A Delsarte–Yudin test of the axes through an eigenspace embedding of the block graph of a Steiner system S(2, 5, 41) as a ground state of (1 − r²)² on ℝP⁴⁰

N = 82 undirected axes in ℝ⁴¹ act as classical particles. Two at an angle θ have the distance r = sin θ. The energy E sums (1 − r²)² over all 3321 pairs, and E₀ is its minimum. The candidate is the axes through the vertices of the block graph of a Steiner system S(2, 5, 41), which is distance-regular with intersection array {45, 20; 1, 25}, projected on the eigenspace −5 of its adjacency matrix and normalized.

Bounds are rounded outwards (lower ones down, upper ones up).

A vertex has 45, 36 others at graph distances 1, 2. The eigenvalue equation for the inner products t_i at distance i reads 45t₁ = −5, 1 + 24t₁ + 20t₂ = −5t₁, so they are −1/9, 1/9. Their squares sum to 2 over all vertices, which confirms the dimension 82/2 = 41. For axes these inner products are squared.

With t = cos²θ, a pair has f(t) = t². The zonal polynomials of ℝP⁴⁰ are P₁ = (41t − 1)/40, P₂ = (645t² − 86t + 1)/560, P₃ = (6909t³ − 2115t² + 135t − 1)/4928, … Decimals are calculated from unrounded values, and then rounded.
t | partners n | f | P₁ | P₂ | P₃
1/81 | 81 | 1/6561 | −1/81 | 1/15309 | 989/13640319
So E/N = ½ Σ n f = 1/162. The candidate's structure factors S_k = 1 + Σ n P_k are S₁ = 0, S₂ = 190/189, S₃ = 169388/168399, so it's a 1-design. Any configuration's S_k are sums of squares, and for h = Σ c_k P_k,
2E/N = 82c₀ − h(1) + Σ n (f − h) + Σ_(k≥1) c_k S_k.
A bound needs h ≤ f and c₁, c₂, … ≥ 0.

Equality needs h to touch f at the candidate's value of t, tangentially. That takes degree 1, which the design's strength covers. At t = 1/81, f = 1/6561 and f′ = 2/81, so the tangent is h = 121/269001 + (80/3321) P₁. The slack f − h = (t − 1/81)² is nonnegative on [0, 1).

Hence E₀/N ≥ (82c₀ − h(1))/2 = (82 × 121/269001 − 161/6561)/2. Both slack sums vanish exactly on the candidate, so it is a ground state, and 0.00617283 ≤ E₀/N ≤ 0.00617284. Newton's products have no negative coefficient on P₁, P₂, …, so the proof works for every f with nonnegative derivatives: the candidate is universally optimal in Cohn and Kumar's sense.